Testing the harmonic approximation for a quartic single well

A particle on the line has H = −d²/dx² + V with V = 4x⁴ − x/4 (ħ²/2m = 1). E₀ is its lowest energy. Let C be the estimate of E₀ from the harmonic approximation at the minimum of V. Prove or refute the claim E₀ ≥ C.

Bounds are rounded outwards (lower ones down, upper ones up), energy variances are rounded up, and in the proof C is rounded towards E₀. Gaps and percentages come from the rounded numbers as printed.

V has its least value −3/64 at x = 1/4, where its second derivative in x is 3. So C = −3/64 + √(3/2) = √6/2 − 3/64 < 1.178.

Let E₁ be the next level. The harmonic potential V₀ = 49x²/9 has levels eₙ = (7/3)(2n + 1). Since
  V − V₀ + 17/8 = 4x⁴ − 49x²/9 − x/4 + 17/8 = 4(x² − 7/10)² + (7/45)(x − 45/56)² + 723/11200 ≥ 0
min–max gives E₁ ≥ 7 − 17/8 = 39/8. If E₁ ≥ ρ, then (H − E₀)(H − ρ) ≥ 0, so a state of mean energy η < ρ and variance σ² gives Temple's bounds η − σ²/(ρ − η) ≤ E₀ ≤ η.

For ψ = φ = e^(−5x²/4), (H − 2)ψ = (4x⁴ − 25x²/4 − x/4 + 1/2)φ. Averaging over the normalized φ², x is Gaussian with mean 0 and variance 1/5, so ⟨x⟩ = 0, ⟨x²⟩ = 1/5, ⟨x³⟩ = 0, ⟨x⁴⟩ = 3/25, ⟨x⁵⟩ = 0, ⟨x⁶⟩ = 3/25 and ⟨x⁸⟩ = 21/125. Then
  (ψ, (H − 2)ψ) = ⟨4x⁴ − 25x²/4 − x/4 + 1/2⟩ = 12/25 − 5/4 + 1/2 = −27/100
  ‖(H − 2)ψ‖² = ⟨16x⁸ − 50x⁶ − 2x⁵ + 689x⁴/16 + 25x³/8 − 99x²/16 − x/4 + 1/4⟩ = 336/125 − 6 + 2067/400 − 99/80 + 1/4 = 217/250
so η = 2 − 27/100 = 173/100 and σ² = 217/250 − (27/100)² < 0.796. Thus E₀ ≥ 173/100 − 0.796/(39/8 − 173/100) = 92897/62900 > 1.476. That exceeds C, so the claim is true here.

So 1.476 ≤ E₀ ≤ 1.730, a gap of 15% of the zero-point energy (1.73). Numerically (uncertified) E₀ ≈ 1.6799. On the same scale the lower bound misses it by 12%, and the upper by 2.9%. C ≈ 1.1779 lies below the numerical E₀ by 29% of that scale.